Temple's bound with a proved gap for a 12-site piece of the triangular lattice in the Hubbard model

The sites, with one orbital each, lie on a triangular grid:

   1   2   3   4   5
 6   7   8   9  10
          11      12

The 20 nearest-neighbour bonds are 1–2–3–4–5, 6–7–8–9–10, 1–6, 1–7, 2–7, 2–8, 3–8, 3–9, 4–9, 4–10, 5–10, 8–11, 9–11 and 10–12. The Hamiltonian is H = −t Σ hᵢⱼ + U Σ nᵢ↑nᵢ↓, where hᵢⱼ = Σσ (c†ᵢσ cⱼσ + h.c.) hops along a bond. Here t = −1 and U = 3, so energies are in units of |t|.

With four electrons and total spin 0, this finite lattice model has 1,716 multiplets, with energies E₀ ≤ E₁ ≤ …. We bound E₀ from both sides, using only products of the Hamiltonian with vectors.

Bounds are rounded outwards: lower ones (including Temple's ρ) down, and upper ones (the mean energies) up. Differences and percentages come from the printed numbers.

Temple's inequality says that a state with mean energy m and variance σ² gives E₀ ≥ m − σ²/(ρ − m), provided that m < ρ ≤ E₁. It follows from ⟨(H − E₀)(H − ρ)⟩ ≥ 0. A Ritz value for E₁ is an upper bound, so it can't serve as ρ. But the repulsion is positive, so no level Eⱼ falls as U grows, and at U = 0 all are known. The one-electron levels are −2.1325, −2.0270, −1.6898, −1.3779, −1, −0.6829, −0.1455, 0.2953, 0.6094, 1.6006, 2.7147 and 3.8356. Listing their occupations from the lowest up, the free singlets begin:

level | occupations | energy
E₀ | 22 | −8.3190
E₁ | 211 | −7.9818
E₂ | 121 | −7.8763
E₃ | 2101 | −7.6699
E₄ | 202 | −7.6446
E₅ | 1201 | −7.5644
E₆ | 112 | −7.5391
E₇ | 022 | −7.4336
E₈ | 2011 | −7.3327
E₉ | 21001 | −7.2920
E₁₀–E₁₁ | 1111 | −7.2272
E₁₂ | 12001 | −7.1865
E₁₃ | 0211 | −7.1217
E₁₄ | 2002 | −7.0208
E₁₅ | 210001 | −6.9749
E₁₆ | 20101 | −6.9548
E₁₇ | 1102 | −6.9153
E₁₈ | 1021 | −6.8900
E₁₉ | 120001 | −6.8694
E₂₀–E₂₁ | 11101 | −6.8493
E₂₂ | 0202 | −6.8098
E₂₃ | 0121 | −6.7845
E₂₄ | 02101 | −6.7438
E₂₅ | 20011 | −6.6429
E₂₆ | 201001 | −6.6377
E₂₇ | 1012 | −6.5781

The free E₁ gives ρ = −7.982, but at U = 3 the best trial state has m = −7.5621898, which is above it. So start from E₂₇ ≥ −6.579 and raise U in steps, with the start and the steps planned from the numerical low spectrum up to the final U. Eⱼ ≥ x means that at most j levels lie below x, so finding i of them in a window under x leaves at most j − i below the window, there and at all larger U. Residuals verify each value to 10⁻⁴ (0.1 s in all, without the planning).

U | known | eigenvalues found below that | conclusion
0.1 | E₂₇ ≥ −6.579 | −6.5820, −6.5989 | E₂₅ ≥ −6.599
0.35 | E₂₅ ≥ −6.599 | −6.6081, −6.6141, −6.6311, −6.7031, −6.7228, −6.7408, −6.7582, −6.7614, −6.8121, −6.8424, −6.8647, −6.9706, −7.0307, −7.0763, −7.1106, −7.1546, −7.2088, −7.2782 | E₇ ≥ −7.279
0.65 | E₇ ≥ −7.279 | −7.2848, −7.3024 | E₅ ≥ −7.303
0.9 | E₅ ≥ −7.303 | −7.3128, −7.3385 | E₃ ≥ −7.339
1.7 | E₃ ≥ −7.339 | −7.3507 | E₂ ≥ −7.351
2.5 | E₂ ≥ −7.351 | −7.3561 | E₁ ≥ −7.357

So ρ = −7.357 is valid at U = 3, whereas such a chain from E₂₄ or E₂₅ is estimated to end near −7.57 or −7.50. The trial states are Lanczos vectors grown from the free ground singlet, which has Σ⟨nᵢ↑nᵢ↓⟩ = 2×0.0026 + 0.0200 + 0.0900 + 0.0227 + 0.0075 + 0.0020 + 0.0433 + 0.1159 + 0.1108 + 0.0531 + 0.0039 = 0.4744, and so m ≈ −8.3190 + 3×0.4744. The tridiagonal matrix begins with −6.90, −0.35, 1.61, 3.85, 4.88 on its diagonal and 1.74, 3.71, 5.24, 5.78 beside it. Lehmann's bound is Temple's for the vector of the same Krylov space that makes it highest. Widths are shares of the 0.667 that m gains in all.

Lanczos steps | m ≥ E₀ | σ² | ρ − m | Temple | width | Lehmann | width
0 | −6.895 | 3.01 | −0.462 | no bound | – | no bound | –
1 | −7.327 | 0.804 | −0.030 | no bound | – | no bound | –
2 | −7.437 | 0.403 | 0.080 | −12.5 | 759% | −11.2 | 564%
3 | −7.4891 | 0.222 | 0.1321 | −9.17 | 252% | −8.48 | 149%
4 | −7.516 | 0.109 | 0.159 | −8.21 | 104% | −7.90 | 58%
6 | −7.541 | 0.0432 | 0.184 | −7.78 | 36% | −7.639 | 15%
8 | −7.5530 | 0.0203 | 0.1960 | −7.66 | 16% | −7.589 | 5.4%
10 | −7.55839 | 0.00919 | 0.20139 | −7.605 | 7.0% | −7.573 | 2.2%
12 | −7.5607 | 0.00412 | 0.2037 | −7.581 | 3.0% | −7.5664 | 0.85%
15 | −7.56185 | 0.0007275 | 0.20485 | −7.5655 | 0.55% | −7.5632 | 0.20%
20 | −7.562145 | 0.000080 | 0.205145 | −7.56254 | 0.059% | −7.56227 | 0.019%
25 | −7.5621898 | 0.0000142 | 0.2051898 | −7.562260 | 0.011% | −7.562205 | 0.0023%

Taking E₀ ≈ −7.5621898, after eight steps the upper bound is off by 0.0092 and Temple's by 0.098. The inequality allows the admixed states to sit at ρ, 0.205 above E₀, while their typical excitation energy σ²/(m − E₀) is 0.0203/0.0092 ≈ 2.2. The numerical E₁ ≈ −7.295 in place of ρ would narrow Temple's last bracket by a factor of 1.30. Temple's last bound is −7.562260, and Lehmann's best gives −7.562205 ≤ E₀ ≤ −7.5621898. This singlet is nondegenerate, with the next at least 0.2051898 higher.